Testing the largest local energy for a quartic-plus-sextic potential in three dimensions

(a) A particle in three dimensions has H = −∇² + V with V = r⁶/2 + r⁴/4 (ħ²/2m = 1). E₀ is its lowest energy with angular momentum ℓ = 2. Writing ψ = r²Yf(r), with Y a spherical harmonic, makes f a radial function in 7 dimensions, with ∇²f = f″ + 6f′/r and weight r⁶. Let φ > 0 stand for f and have −φ′/φ = W, where W = −2r³. Prove or refute the claim E₀ ≤ sup Hφ/φ.
(b) As in (a), with V = 2r⁶ + r⁴/4 and W = −3r³/2.
(c) As in (a), with V = 9r⁶ + r⁴/4 and W = r/2 − 4r³.

Bounds are rounded outwards (lower ones down, upper ones up). Gaps and percentages come from the rounded numbers as printed.

(a) The local energy is U = Hφ/φ = V + div W − W², where div W = W′ + 6W/r. Here
  div W = −18r² and W² = 4r⁶
  U = −7r⁶/2 + r⁴/4 − 18r²
  −U = (7/2)r²(r² − 2)² + 55r⁴/4 + 4r² ≥ 0
so sup U ≤ 0. That would bound E₀ if φ were a trial state, but it is not normalizable.

The other half of Barta's inequality, E₀ ≥ inf U, holds for any other W too, and needs no decay. With W = ar, U = r⁶/2 + r⁴/4 − a²r² + 7a, and inf U is largest near a = 2.17. For W = 2r,
  div W = 14 and W² = 4r²
  U = r⁶/2 + r⁴/4 − 4r² + 14
  U − 81/8 = r⁶/2 + r⁴/4 − 4r² + 31/8 = (r² − 3/2)²(r²/2 + 31/18) + r⁴/36 + r²/24 ≥ 0
so E₀ ≥ 81/8 > 10.12. That exceeds 0, so the claim is false.

Upper bound. The state f = e^(−ar²/2) has ⟨rⁿ⁺²⟩/⟨rⁿ⟩ = (n + 7)/(2a), and kinetic energy 7a/2. So ⟨H⟩ = 7a/2 + 693/(16a³) + 63/(16a²), which has a minimum near a = 2.56, and a = 5/2 gives E₀ ≤ 35/4 + 693/250 + 63/100 = 1519/125 < 12.16.

So 10.12 ≤ E₀ ≤ 12.16, a gap of 17% of the height above the bottom of the well. Numerically (uncertified) E₀ ≈ 11.875. On the same scale the lower bound misses it by 15%, and the upper by 2.4%.

(b) Here
  div W = −27r²/2 and W² = 9r⁶/4
  U = −r⁶/4 + r⁴/4 − 27r²/2
  −U = (1/4)r²(r² − 1/2)² + 215r²/16 ≥ 0
so sup U ≤ 0. That would bound E₀ if φ were a trial state, but it is not normalizable.

With W = ar, U = 2r⁶ + r⁴/4 − a²r² + 7a, and inf U is largest near a = 2.98. For W = 3r,
  div W = 21 and W² = 9r²
  U = 2r⁶ + r⁴/4 − 9r² + 21
  U − 14 = 2r⁶ + r⁴/4 − 9r² + 7 = (r² − 6/5)²(2r² + 83/20) + (9/10)(r² − 16/15)² ≥ 0
so E₀ ≥ 14. That exceeds 0, so the claim is false.

Upper bound. The state f = e^(−ar²/2) has ⟨rⁿ⁺²⟩/⟨rⁿ⟩ = (n + 7)/(2a), and kinetic energy 7a/2. So ⟨H⟩ = 7a/2 + 693/(4a³) + 63/(16a²), which has a minimum near a = 3.54, and a = 7/2 gives E₀ ≤ 49/4 + 198/49 + 9/28 = 814/49 < 16.62.

So 14.00 ≤ E₀ ≤ 16.62, a gap of 16% of the height above the bottom of the well. Numerically (uncertified) E₀ ≈ 16.212. On the same scale the lower bound misses it by 14%, and the upper by 2.5%.

(c) Here
  div W = 7/2 − 36r² and W² = 16r⁶ − 4r⁴ + r²/4
  U = −7r⁶ + 17r⁴/4 − 145r²/4 + 7/2
  7/2 − U = 7r⁶ − 17r⁴/4 + 145r²/4 = 7r²(r² − 17/56)² + 15951r²/448 ≥ 0
so sup U ≤ 7/2 = 3.5. That would bound E₀ if φ were a trial state, but it is not normalizable.

With W = ar, U = 9r⁶ + r⁴/4 − a²r² + 7a, and inf U is largest near a = 4.29. For W = 4r,
  div W = 28 and W² = 16r²
  U = 9r⁶ + r⁴/4 − 16r² + 28
  U − 59/3 = 9r⁶ + r⁴/4 − 16r² + 25/3 = 9r²(r² − 2/3)² + 12(r² − 5/6)² + r⁴/4 ≥ 0
so E₀ ≥ 59/3 > 19.6. That exceeds 7/2, so the claim is false.

Upper bound. The state f = e^(−ar²/2) has ⟨rⁿ⁺²⟩/⟨rⁿ⟩ = (n + 7)/(2a), and kinetic energy 7a/2. So ⟨H⟩ = 7a/2 + 6237/(8a³) + 63/(16a²), which has a minimum near a = 5.11, and a = 5 gives E₀ ≤ 35/2 + 6237/1000 + 63/400 = 47789/2000 < 23.9.

So 19.6 ≤ E₀ ≤ 23.9, a gap of 18% of the height above the bottom of the well. Numerically (uncertified) E₀ ≈ 23.29. On the same scale the lower bound misses it by 16%, and the upper by 2.6%.